Do 6fπ and 6gδ cross in Li²⁺ beside an antiproton?

An electron in ℝ³ has H = −½Δ − 3/r_A + 1/r_B in atomic units, with A and B fixed R apart. In ξ = (r_A+r_B)/R and η = (r_B−r_A)/R, the level 6fπ has axial angular momentum m = 1, 2 nodes in ξ and 2 nodes in η, and 6gδ has m = 2, one node in ξ and 2 nodes in η (the names are those of the united atom). Are their energies E(R) ever equal?

Bounds are rounded outwards (lower ones down, upper ones up). The column "apart by at least" and the percentage come from the printed bounds.

6fπ starts from charge 2's 6f as −1/18 + 0.0002646R². At large R, 6fπ becomes A's n = 6 parabolic state with n₁ = 2, n₂ = 2, at −1/8. There it is about −1/8 + 1/R.
6gδ starts from charge 2's 6g as −1/18 + (6.413×10⁻⁵)R². At large R, 6gδ becomes A's n = 6 parabolic state with n₁ = 1, n₂ = 2, at −1/8. There it is about −1/8 + 1/R + 3/R².
These series put 6gδ lower at small R and 6fπ lower at large R.

With E = −2p²/R², 2r_Ar_B(H−E) is the sum of X = −∂(ξ²−1)∂ + m²/(ξ²−1) + p²(ξ²−1) − 2Rξ on ξ > 1 and Y = −∂(1−η²)∂ + m²/(1−η²) + p²(1−η²) − 4Rη on |η| < 1. 6gδ pairs X's second eigenvalue α with Y's third β, and 6fπ the third with the third. As α + β grows with p and vanishes at the level, a level is above a trial energy exactly when its α + β > 0 there. On Laguerre and Legendre series, X and Y are diagonal plus a sum of squares. Dropping the squares beyond a cut gives exact floors under α and β, and zeroing the coefficients beyond it gives ceilings.
At R = 5 and p = 0.828, 6gδ has α ≤ −20.99 and β ≤ 20.81, so α + β ≤ −0.18; 6fπ has α ≥ −13.36 and β ≥ 13.47, so α + β ≥ 0.11. So 6gδ < −2(0.828/5)² < 6fπ.
At R = 7 and p = 1.18, 6gδ has α ≥ −20.61 and β ≥ 20.80, so α + β ≥ 0.19; 6fπ has α ≤ −13.3 and β ≤ 13.0, so α + β ≤ −0.3. So 6fπ < −2(1.18/7)² < 6gδ.
Hence they cross between 5 and 7. At 7, cuts at N Laguerre and L Legendre terms give:
N | L | 6fπ | 6gδ | apart by at least | time
4 | 4 | [−0.101, −0.037] | [−0.076, −0.049] | overlap | 10 ms
5 | 6 | [−0.0639, −0.0568] | [−0.0590, −0.0561] | overlap | 10 ms
6 | 8 | [−0.05794, −0.05787] | [−0.05643, −0.05641] | 0.00144 | 10 ms

Bisecting [5, 7], with cuts that enclose each level to 1/30 of their difference before rounding:
R | 6gδ | 6fπ | lower | N, L (each the larger of the two levels')
6 | [−0.05566, −0.05565] | [−0.05592, −0.05591] | 6fπ | 7, 9
5.5 | [−0.05540, −0.05539] | [−0.05514, −0.05513] | 6gδ | 7, 8
5.8 | [−0.055543, −0.055542] | [−0.055583, −0.055581] | 6fπ | 7, 9
5.6 | [−0.05545, −0.05544] | [−0.05528, −0.05527] | 6gδ | 7, 9
5.7 | [−0.055493, −0.055491] | [−0.055427, −0.055425] | 6gδ | 7, 9
5.75 | [−0.055517, −0.055516] | [−0.055504, −0.055502] | 6gδ | 7, 9
5.78 | [−0.055533, −0.055531] | [−0.055551, −0.055550] | 6fπ | 7, 9
5.76 | [−0.0555217, −0.0555215] | [−0.0555187, −0.0555186] | 6gδ | 7, 10
5.77 | [−0.0555268, −0.0555267] | [−0.0555344, −0.0555343] | 6fπ | 7, 10
A crossing lies in [5.76, 5.77], a range of 0.17%. The product RE falls as R grows, by the virial theorem, so the energy there is between 5.77×(−0.055527)/5.76 ≥ −0.05563 and 5.76×(−0.055521)/5.77 ≤ −0.05542, using long cuts for 6gδ's floor at 5.77 and its ceiling at 5.76.

There, uncertified, 6gδ has kinetic energy 0.0585, ⟨ξ⟩ = 4.80 and ⟨η⟩ = 0.05 in its eigenfunctions of X and Y, and 6fπ has 0.0646, 3.80 and 0.11, so the slopes differ by 0.0061/5.76 ≈ 0.0011.

Since RE falls, on a stretch [x, y] the difference 6gδ − 6fπ is at least (y × 6gδ's floor at y − x × 6fπ's ceiling at x)/y:
on [14.39, 15], (14.39×0.0741 − 15×0.0701)/15 ≥ 0.000986;
on [13.79, 14.39], (13.79×0.073 − 14.39×0.0689)/14.39 ≥ 0.00105;
on [13.21, 13.79], (13.21×0.0718 − 13.79×0.0677)/13.79 ≥ 0.00108;
on [12.64, 13.21], (12.64×0.0706 − 13.21×0.0666)/13.21 ≥ 0.000953;
on [12.09, 12.64], (12.09×0.0695 − 12.64×0.0655)/12.64 ≥ 0.000975;
on [11.57, 12.09], (11.57×0.0684 − 12.09×0.0644)/12.09 ≥ 0.00105;
on [11.07, 11.57], (11.07×0.0673 − 11.57×0.0634)/11.57 ≥ 0.000991;
on [7, 7.12], (7×0.0578 − 7.12×0.0566)/7.12 ≥ 0.000225.
With 14 more such stretches, not shown, that excludes a crossing from 7 to 15.